Bound states of a waveguide link with two leads

· · · · · A → · ·
· · · · B C · · ·
· D E F G H I J K
L M N · O · P · ·
· Q · · R S T · ·
← U · · V · · · ·

The lettered columns are 2, 2, 3, 3, 2, 2, 2, 2 and 3 wide, and the rows, from the top, 3, 3, 2, 3, 3 and 3 high. Each arrow continues its row or column to infinity. With hard walls, bound the eigenvalues λₙ of −∇² below the continuum.

Bounds are rounded outwards (lower ones down, upper ones up). Gaps and binding energies come from the printed numbers.

The leads are 3 wide, so the continuum's edge is π²/9 = 1.096623. Hersch's method gives each shared border its own number p, and adds p∫ψ² over that border to the energy on one side and −p∫ψ² on the other, which changes nothing in total. Each piece then separates into intervals with these Robin coefficients at their ends (∞ at walls), and λ₁ is at least the lowest piece's level. The table gives each interval's two coefficients and its ground state, with rounded constants and coordinates measured within the piece, and adds up the exact levels, each rounded down.

piece | x ends: ground state | y ends: ground state | level ≥
A | (∞, 0.68): sin(1.07x) | (−0.73, ∞): sinh(0.710(3−y)) | 1.142 − 0.504 = 0.638
B | (∞, 0.08): sin(0.833x) | (−0.39, ∞): sinh(0.242(3−y)) | 0.694 − 0.059 = 0.635
C | (−0.08, ∞): sin(0.731(2−x)) | (−0.08, 0.73): sin(0.306(3−y) + 0.40) | 0.534 + 0.093 = 0.627
D | (∞, −0.07): sin(0.738x) | (−0.44, ∞): sin(0.296(2−y)) | 0.544 + 0.087 = 0.631
E | (0.07, 1.35): sin(0.463(3−x) + 0.33) | (−0.18, ∞): sin(0.650(2−y)) | 0.214 + 0.423 = 0.637
F | (−1.35, 0.15): cosh(1.35(3−x) + 0.11) | (∞, ∞): sin(πy/2) | −1.825 + 2.467 = 0.642
G | (−0.15, 0.38): sin(0.224(2−x) + 0.53) | (1.35, 0.39): sin(0.764y + 0.51) | 0.050 + 0.583 = 0.633
H | (−0.38, 0.91): sinh(0.245(2−x) + 0.28) | (∞, 0.08): sin(0.833y) | −0.060 + 0.694 = 0.634
I | (−0.91, 1.35): sinh(0.900(2−x) + 0.80) | (1.35, ∞): sin(1.21(2−y)) | −0.811 + 1.454 = 0.643
J | (−1.35, 1.35): exp(−1.35x) | (∞, ∞): sin(πy/2) | −1.823 + 2.467 = 0.644
K | (−1.35, ∞): sinh(1.35(3−x)) | (∞, ∞): sin(πy/2) | −1.821 + 2.467 = 0.646
L | (∞, −0.77): sinh(0.672x) | (∞, ∞): sin(πy/3) | −0.452 + 1.096 = 0.644
M | (0.77, 0.04): cos(0.524x − 0.97) | (1.35, 0.44): sin(0.597y + 0.42) | 0.275 + 0.356 = 0.631
N | (−0.04, ∞): sin(0.497(3−x)) | (∞, 0.18): sin(0.618y) | 0.246 + 0.382 = 0.628
O | (∞, ∞): sin(πx/2) | (0.69, −1.35): cosh(1.35y + 0.56) | 2.467 − 1.824 = 0.643
P | (∞, ∞): sin(πx/2) | (0.21, −1.35): cosh(1.35y + 0.16) | 2.467 − 1.825 = 0.642
Q | (∞, ∞): sin(πx/2) | (0.73, −1.35): cosh(1.35y + 0.61) | 2.467 − 1.824 = 0.643
R | (∞, 0.61): sin(1.05x) | (1.35, −0.69): sinh(0.682y + 0.56) | 1.099 − 0.466 = 0.633
S | (−0.61, 0.09): cosh(0.676(2−x) + 0.13) | (∞, ∞): sin(πy/3) | −0.457 + 1.096 = 0.639
T | (−0.09, ∞): sin(0.724(2−x)) | (∞, −0.21): sin(0.339y) | 0.523 + 0.114 = 0.637
U | (0.68, ∞): sin(1.07(2−x)) | (∞, −0.73): sinh(0.710y) | 1.142 − 0.504 = 0.638
V | (∞, ∞): sin(πx/2) | (∞, −1.35): sinh(1.35y) | 2.467 − 1.821 = 0.646

The leads at A and U, with p = −0.68, have π²/9 − 0.68² ≥ 0.634. So λ₁ ≥ 0.627.

Cutting off a lead 1.5 widths down with a Robin wall of coefficient κ leaves a tail that costs at least its threshold minus κ². So λₙ is at least the smaller of that and the cut region's n-th level, which finite elements bound by Lehmann–Goerisch. The same functions, with tails that decay at the rate κ, give upper bounds. Binding is the edge minus the upper bound.

n | κ | lower | upper | binding/edge | gap/binding
1 | 0.6472 | 0.677639 | 0.677652 | 38.2% | 0.0031%
2 | 0.4677 | 0.877799 | 0.877816 | 20.0% | 0.0078%

Neumann cuts at the arrows' tails leave level 3 at or above 1.220, so exactly two levels lie below the edge. The maps give the trial probabilities in percent (uncertified), with the sign of ψ, or ± where both signs matter.

n = 1, with under 1% in the leads:
 ·  ·  ·  ·  · <1  ·  ·  ·
 ·  ·  ·  · <1 <1  ·  ·  ·
 ·  8 16 <1 <1 <1 <1 <1 <1
 3 34 38  · <1  · <1  ·  ·
 ·  1  ·  · <1 <1 <1  ·  ·
 · <1  ·  · <1  ·  ·  ·  ·

n = 2, with under 1% in the leads:
  ·   ·   ·   ·   ·  +1   ·   ·   ·
  ·   ·   ·   · +28 +29   ·   ·   ·
  ·  <1  <1  +1 +22 +17  +1  <1  <1
 <1  <1  <1   ·  +1   ·  <1   ·   ·
  ·  <1   ·   ·  <1  <1  <1   ·   ·
  ·  <1   ·   ·  <1   ·   ·   ·   ·